Model of an ion on its second red and first blue sidebands: which of two sectors lies lower

A doublet (σz = ±1, σ₊ = σ₋† = |↑⟩⟨↓|) couples to an untruncated oscillator a. In units of a's quantum,
H = a†a + 0.25σz + 0.6(a²σ₊ + a†²σ₋) + 0.2(a†σ₊ + aσ₋).
E₁ is the lowest energy among the states that H connects to |0,↓⟩ (no quanta), and E₂ the same for |1,↓⟩. Enclose E₂ − E₁.

Bounds are rounded outwards (lower ones down, upper ones up), and pivots are rounded down. Gaps come from the printed numbers.

First sector. a²σ₊ annihilates |0,↓⟩, and a†σ₊ and a†²σ₋ alternately generate |0,↓⟩, |1,↑⟩, |3,↓⟩, |4,↑⟩, |6,↓⟩, …. In this chain d(n) = ⟨n|H|n⟩ and β(n) = ⟨n−1|H|n⟩², counting sites from 0.
|3j,↓⟩: d(2j) = 3j − 0.25, β(2j) = 0.36(3j)(3j−1).
|3j+1,↑⟩: d(2j+1) = (3j+1) + 0.25 = 3j + 1.25, β(2j+1) = 0.04(3j+1).
Thus d = −0.25, 1.25, 2.75, 4.25, 5.75, 7.25, 8.75, 10.25, … and β = 0, 0.04, 2.16, 0.16, 10.8, 0.28, 25.92, 0.4, ….

Second sector. a²σ₊ annihilates |1,↓⟩, and a†σ₊ and a†²σ₋ alternately generate |1,↓⟩, |2,↑⟩, |4,↓⟩, |5,↑⟩, |7,↓⟩, ….
|3j+1,↓⟩: d(2j) = (3j+1) − 0.25 = 3j + 0.75, β(2j) = 0.36(3j+1)(3j).
|3j+2,↑⟩: d(2j+1) = (3j+2) + 0.25 = 3j + 2.25, β(2j+1) = 0.04(3j+2).
Thus d = 0.75, 2.25, 3.75, 5.25, 6.75, 8.25, 9.75, 11.25, … and β = 0, 0.08, 4.32, 0.2, 15.12, 0.32, 32.4, 0.44, ….

In the first sector, ψ = (50, −12, 6, −1) has Σψ² = 2681 and Σdψ² = −625 + 180 + 99 + 4.25 = −341.75, and the links subtract 2(600√0.04 + 72√2.16 + 6√0.16) ≥ 456.4, so ⟨H⟩ ≤ (−341.75 − 456.4)/2681 ≤ −0.297. For any weight q > 0, a link can lower the energy by at most qψ(n)² + (β/q)ψ(n−1)², by a completed square. So H ≥ diag R, with R(n) = d(n) − q(n) − β(n+1)/q(n+1) and q(0) = 0. In the second sector, q(2j) = 0.8(3j+1) and q(2j+1) = 0.4(3j+2) give, for n ≥ 1,
R(2j) = 3j + 0.75 − 0.8(3j+1) − 0.1 = 0.6j − 0.15,
R(2j+1) = 3j + 2.25 − 0.4(3j+2) − 0.45(3j+3) = 0.45j + 0.1.
Beyond site 3, R(n) ≥ R(5) = 1 ≥ x = 0.52, so there the pivots of H − x, eliminated inwards by p(n) = d(n) − x − β(n+1)/p(n+1), are at least q(n). From q(4) = 5.6, rounding down:
p(3): 4.73 − 15.12/5.6 → 2.03
p(2): 3.23 − 0.2/2.03 → 3.131
p(1): 1.73 − 4.32/3.131 → 0.35
p(0): 0.23 − 0.08/0.35 → 0.001
All are positive, so E₂ ≥ 0.52 > −0.297 ≥ E₁.

Conversely, for E₂, ψ = (20, −16, 10, −1) has Σψ² = 757 and Σdψ² = 300 + 576 + 375 + 5.25 = 1256.25, and the links subtract 2(320√0.08 + 160√4.32 + 10√0.2) ≥ 855.07, so ⟨H⟩ ≤ (1256.25 − 855.07)/757 ≤ 0.53. For E₁, q(2j) = 0.9(3j) and q(2j+1) = 0.5(3j+1) give
R(2j) = 3j − 0.25 − 0.9(3j) − 0.08 = 0.3j − 0.33,
R(2j+1) = 3j + 1.25 − 0.5(3j+1) − 0.4(3j+2) = 0.3j − 0.05.
Beyond site 3, R(n) ≥ R(4) = 0.27 ≥ x = −0.3, and from q(4) = 5.4:
p(3): 4.55 − 10.8/5.4 → 2.55
p(2): 3.05 − 0.16/2.55 → 2.987
p(1): 1.55 − 2.16/2.987 → 0.826
p(0): 0.05 − 0.04/0.826 → 0.001
Hence 0.817 ≤ E₂ − E₁ ≤ 0.53 + 0.3 = 0.83.

With more digits, and the two gaps' sum relative to the splitting of about 0.821:
last site kept | E₁ | E₂ | both gaps/splitting | decided | time
1 | [−0.304, −0.276] | [0.45, 0.70] | 0.34 | yes | 6 ms
2 | [−0.2988, −0.2976] | [0.520, 0.535] | 0.020 | yes | 8 ms
3 | [−0.29849, −0.29812] | [0.5208, 0.5290] | 0.010 | yes | 8 ms
4 | [−0.2984251, −0.2984183] | [0.52237, 0.52260] | 2.9e-4 | yes | 6 ms
6 | [−0.298423359, −0.298423330] | [0.5224263, 0.5224280] | 2.1e-6 | yes | 6 ms
So 0.8208496 ≤ E₂ − E₁ ≤ 0.8208514 from the last row, against 1 without the coupling. The last row's upper states have ⟨a†a⟩ ≈ 0.0958 and ⟨σz⟩ ≈ −0.890, against ⟨a†a⟩ ≈ 1.81 and ⟨σz⟩ ≈ −0.323 (uncertified).

With the couplings scaled by λ:
λ | E₂ − E₁
0.25 | [0.998, 0.999]
0.5 | [0.990, 0.991]
0.75 | [0.960, 0.961]
1 | [0.820, 0.821]
1.25 | [0.474, 0.475]
1.5 | [0.103, 0.104]